Bazley's projection for a perturbed oscillator in two dimensions

(a) A particle in two dimensions has H = −∇² + V with V = V₀ + P, V₀ = 4r² and P = 12/(r² + 4)² (ħ²/2m = 1). E₀ is its lowest energy with angular momentum ℓ = 1. Bound E₀ from below using only matrix elements of 1/P.
(b) As in (a), with ℓ = 3.

Bounds are rounded outwards (lower ones down, upper ones up). Gaps and percentages come from the rounded numbers as printed.

(a) Writing ψ = re^(iθ)f(r) makes f a radial function in 4 dimensions, with ∇²f = f″ + 3f′/r and weight r³.

With V₀ alone the levels are eₙ = 2(4n + 4), so E₀ ≥ 8. As P > 0, Cauchy–Schwarz gives P ≥ Σ|φᵢ⟩(M⁻¹)ᵢⱼ⟨φⱼ| over the first few eigenfunctions, with Mᵢⱼ = (φᵢ, φⱼ/P). This leaves all other levels unmoved. Here 1/P = r⁴/12 + 2r²/3 + 4/3. In units of ‖φ₀‖², integrals are averages over e^(−2r²), with ⟨rⁿ⁺²⟩/⟨rⁿ⟩ = (n + 4)/4.

Start with φ₀ = e^(−r²):
  M₀₀ = ⟨4/3 + 2r²/3 + r⁴/12⟩ = 4/3 + 2/3 + 1/8 = 17/8
The lowest level moves to 8 + 8/17 = 144/17, which is under e₁ = 16 and so bounds E₀.

Add φ₁ = (1 − r²)e^(−r²), of energy 16 and squared norm 1/2:
  M₀₁ = ⟨4/3 − 2r²/3 − 7r⁴/12 − r⁶/12⟩ = 4/3 − 2/3 − 7/8 − 1/4 = −11/24
  M₁₁ = ⟨4/3 − 2r² + r⁴/12 + r⁶/2 + r⁸/12⟩ = 4/3 − 2 + 1/8 + 3/2 + 5/8 = 19/12
On this span the operator is diag(e) + M⁻¹diag(‖φ‖²) = [[15448/1817, 132/1817], [264/1817, 29684/1817]]. Its characteristic equation 1817E² − 45132E + 252352 = 0 has no root below 8.5005, which is under e₂ = 24 and so bounds E₀.

Upper bound. Take f = (4 + r²)φ with φ = e^(−7r²/6), where the prefactor cancels the denominator of P. Averaging over the normalized φ², ⟨rⁿ⁺²⟩/⟨rⁿ⟩ = 3(n + 4)/14, so ⟨r²⟩ = 6/7, ⟨r⁴⟩ = 54/49 and ⟨r⁶⟩ = 648/343. Then
  norm = ⟨r⁴ + 8r² + 16⟩ = 54/49 + 48/7 + 16 = 1174/49
  kinetic = ⟨49r⁶/9 + 308r⁴/9 + 484r²/9⟩ = 72/7 + 264/7 + 968/21 = 1976/21
  potential = ⟨4r⁶ + 32r⁴ + 64r² + 12⟩ = 2592/343 + 1728/49 + 384/7 + 12 = 37620/343
and E₀ ≤ (1976/21 + 37620/343)/(1174/49) < 8.5051.

So 8.5005 ≤ E₀ ≤ 8.5051, a gap of 0.91% of the shift that P causes (0.503). Numerically (uncertified) E₀ ≈ 8.50306. On the same scale the lower bounds 8.0000, 8.4705 and 8.5005 miss it by 100%, 6.5% and 0.51%, and the upper by 0.41%.

(b) Writing ψ = r³e^(3iθ)f(r) makes f a radial function in 8 dimensions, with ∇²f = f″ + 7f′/r and weight r⁷.

With V₀ alone the levels are eₙ = 2(4n + 8), so E₀ ≥ 16. Here 1/P = r⁴/12 + 2r²/3 + 4/3. In units of ‖φ₀‖², integrals are averages over e^(−2r²), with ⟨rⁿ⁺²⟩/⟨rⁿ⟩ = (n + 8)/4.

Start with φ₀ = e^(−r²):
  M₀₀ = ⟨4/3 + 2r²/3 + r⁴/12⟩ = 4/3 + 4/3 + 5/12 = 37/12
The lowest level moves to 16 + 12/37 = 604/37, which is under e₁ = 24 and so bounds E₀.

Add φ₁ = (1 − r²/2)e^(−r²), of energy 24 and squared norm 1/4:
  M₀₁ = ⟨4/3 − r⁴/4 − r⁶/24⟩ = 4/3 − 5/4 − 5/8 = −13/24
  M₁₁ = ⟨4/3 − 2r²/3 − r⁴/4 + r⁶/12 + r⁸/48⟩ = 4/3 − 4/3 − 5/4 + 5/4 + 35/32 = 35/32
On this span the operator is diag(e) + M⁻¹diag(‖φ‖²) = [[58012/3547, 156/3547], [624/3547, 86016/3547]]. Its characteristic equation 3547E² − 144028E + 1406784 = 0 has no root below 16.3542, which is under e₂ = 32 and so bounds E₀.

Upper bound. Take f = (4 + r²)φ with φ = e^(−23r²/20), where the prefactor cancels the denominator of P. Averaging over the normalized φ², ⟨rⁿ⁺²⟩/⟨rⁿ⟩ = 5(n + 8)/23, so ⟨r²⟩ = 40/23, ⟨r⁴⟩ = 2000/529 and ⟨r⁶⟩ = 120000/12167. Then
  norm = ⟨r⁴ + 8r² + 16⟩ = 2000/529 + 320/23 + 16 = 17824/529
  kinetic = ⟨529r⁶/100 + 828r⁴/25 + 1296r²/25⟩ = 1200/23 + 2880/23 + 10368/115 = 30768/115
  potential = ⟨4r⁶ + 32r⁴ + 64r² + 12⟩ = 480000/12167 + 64000/529 + 2560/23 + 12 = 3452244/12167
and E₀ ≤ (30768/115 + 3452244/12167)/(17824/529) < 16.3617.

So 16.3542 ≤ E₀ ≤ 16.3617, a gap of 2.1% of the shift that P causes (0.358). Numerically (uncertified) E₀ ≈ 16.35755. On the same scale the lower bounds 16.0000, 16.3243 and 16.3542 miss it by 100%, 9.3% and 0.94%, and the upper by 1.2%.